Completing the square for a quartic-plus-sextic potential in three dimensions

(a) A particle in three dimensions has H = −∇² + V with V = r⁶/4 + r⁴/2 (ħ²/2m = 1). E₀ is its lowest energy with angular momentum ℓ = 2. Bound E₀ from below by factorizing H, and from above by a trial state.
(b) As in (a), with V = r⁶/4 + 4r⁴.
(c) As in (a), with V = r⁶/4 + 9r⁴.

Bounds are rounded outwards (lower ones down, upper ones up). Gaps, and the percentages by which bounds miss, come from the rounded numbers as printed.

(a) Writing ψ = r²Yf(r), with Y a spherical harmonic, makes f a radial function in 7 dimensions, with ∇²f = f″ + 6f′/r and weight r⁶.

For real W(r), integrating ‖f′ + Wf‖² by parts gives H = A†A + U, with A = d/dr + W and U = V + div W − W², where div W = W′ + 6W/r (it is enough to treat f that vanish near r = 0). As A†A ≥ 0, E₀ ≥ inf U, and a number lies under U if the difference can be written with no negative term.

With W = ar, U = r⁶/4 + r⁴/2 − a²r² + 7a, and inf U is largest near a = 2.01. For W = 2r,
  div W = 14 and W² = 4r²
  U = r⁶/4 + r⁴/2 − 4r² + 14
  U − 59/6 = r⁶/4 + r⁴/2 − 4r² + 25/6 = (1/4)r²(r² − 2)² + (3/2)(r² − 5/3)² ≥ 0
so E₀ ≥ 59/6 > 9.83.

Upper bound. The mean energy of any trial state is at least E₀. The state f = e^(−ar²/2) has ⟨rⁿ⁺²⟩/⟨rⁿ⟩ = (n + 7)/(2a), and kinetic energy 7a/2. So ⟨H⟩ = 7a/2 + 693/(32a³) + 63/(8a²), which has a minimum near a = 2.32, and a = 5/2 gives E₀ ≤ 35/4 + 693/500 + 63/50 = 2849/250 < 11.40.

A more flexible state does better. Take f = (1 + r²)φ with φ = e^(−3r²/2), so that f′/φ = −3r³ − r. Averaging over the normalized φ², ⟨rⁿ⁺²⟩/⟨rⁿ⟩ = (n + 7)/6, so ⟨r²⟩ = 7/6, ⟨r⁴⟩ = 7/4, ⟨r⁶⟩ = 77/24, ⟨r⁸⟩ = 1001/144 and ⟨r¹⁰⟩ = 5005/288. Then
  norm = ⟨r⁴ + 2r² + 1⟩ = 7/4 + 7/3 + 1 = 61/12
  kinetic = ⟨9r⁶ + 6r⁴ + r²⟩ = 231/8 + 21/2 + 7/6 = 973/24
  potential = ⟨r¹⁰/4 + r⁸ + 5r⁶/4 + r⁴/2⟩ = 5005/1152 + 1001/144 + 385/96 + 7/8 = 18641/1152
and E₀ ≤ (973/24 + 18641/1152)/(61/12) = 65345/5856 < 11.16.

So 9.83 ≤ E₀ ≤ 11.16, a gap of 12% of the height above the bottom of the well. Numerically (uncertified) E₀ ≈ 11.121. On the same scale the lower bound misses it by 12%, and the upper bounds 11.40 and 11.16 by 2.5% and 0.35%. In the numerical state, ⟨A†A⟩ makes up 18% of E₀ − 59/6 and ⟨U − 59/6⟩ the other 82%.

(b) With W = ar, U = r⁶/4 + 4r⁴ − a²r² + 7a, and inf U is largest near a = 3.14. For W = 3r,
  div W = 21 and W² = 9r²
  U = r⁶/4 + 4r⁴ − 9r² + 21
  U − 81/5 = r⁶/4 + 4r⁴ − 9r² + 24/5 = (r² − 1)²(r²/4 + 67/16) + (5/16)(r² − 7/5)² ≥ 0
so E₀ ≥ 81/5 = 16.2.

Upper bound. The state f = e^(−ar²/2) has ⟨rⁿ⁺²⟩/⟨rⁿ⟩ = (n + 7)/(2a), and kinetic energy 7a/2. So ⟨H⟩ = 7a/2 + 693/(32a³) + 63/a², which has a minimum near a = 3.46, and a = 7/2 gives E₀ ≤ 49/4 + 99/196 + 36/7 = 877/49 < 17.898.

A more flexible state does better. Take f = (1 + 3r²/2)φ with φ = e^(−9r²/4), so that f′/φ = −27r³/4 − 3r/2. Averaging over the normalized φ², ⟨rⁿ⁺²⟩/⟨rⁿ⟩ = (n + 7)/9, so ⟨r²⟩ = 7/9, ⟨r⁴⟩ = 7/9, ⟨r⁶⟩ = 77/81, ⟨r⁸⟩ = 1001/729 and ⟨r¹⁰⟩ = 5005/2187. Then
  norm = ⟨9r⁴/4 + 3r² + 1⟩ = 7/4 + 7/3 + 1 = 61/12
  kinetic = ⟨729r⁶/16 + 81r⁴/4 + 9r²/4⟩ = 693/16 + 63/4 + 7/4 = 973/16
  potential = ⟨9r¹⁰/16 + 39r⁸/4 + 49r⁶/4 + 4r⁴⟩ = 5005/3888 + 13013/972 + 3773/324 + 28/9 = 38143/1296
and E₀ ≤ (973/16 + 38143/1296)/(61/12) = 29239/1647 < 17.753.

So 16.200 ≤ E₀ ≤ 17.753, a gap of 8.8% of the height above the bottom of the well. Numerically (uncertified) E₀ ≈ 17.7371. On the same scale the lower bound misses it by 8.7%, and the upper bounds 17.898 and 17.753 by 0.91% and 0.090%. In the numerical state, ⟨A†A⟩ makes up 18% of E₀ − 81/5 and ⟨U − 81/5⟩ the other 82%.

(c) With W = ar, U = r⁶/4 + 9r⁴ − a²r² + 7a, and inf U is largest near a = 4.03. For W = 4r,
  div W = 28 and W² = 16r²
  U = r⁶/4 + 9r⁴ − 16r² + 28
  U − 21 = r⁶/4 + 9r⁴ − 16r² + 7 = (r² − 2/3)²(r²/4 + 13/12) + (33/4)(r² − 8/9)² ≥ 0
so E₀ ≥ 21.

Upper bound. The state f = e^(−ar²/2) has ⟨rⁿ⁺²⟩/⟨rⁿ⟩ = (n + 7)/(2a), and kinetic energy 7a/2. So ⟨H⟩ = 7a/2 + 693/(32a³) + 567/(4a²), which has a minimum near a = 4.40, and a = 9/2 gives E₀ ≤ 63/4 + 77/324 + 7 = 1862/81 < 22.99.

So 21.00 ≤ E₀ ≤ 22.99, a gap of 8.7% of the height above the bottom of the well. Numerically (uncertified) E₀ ≈ 22.798. On the same scale the lower bound misses it by 7.9%, and the upper by 0.84%. In the numerical state, ⟨A†A⟩ makes up 13% of E₀ − 21 and ⟨U − 21⟩ the other 87%.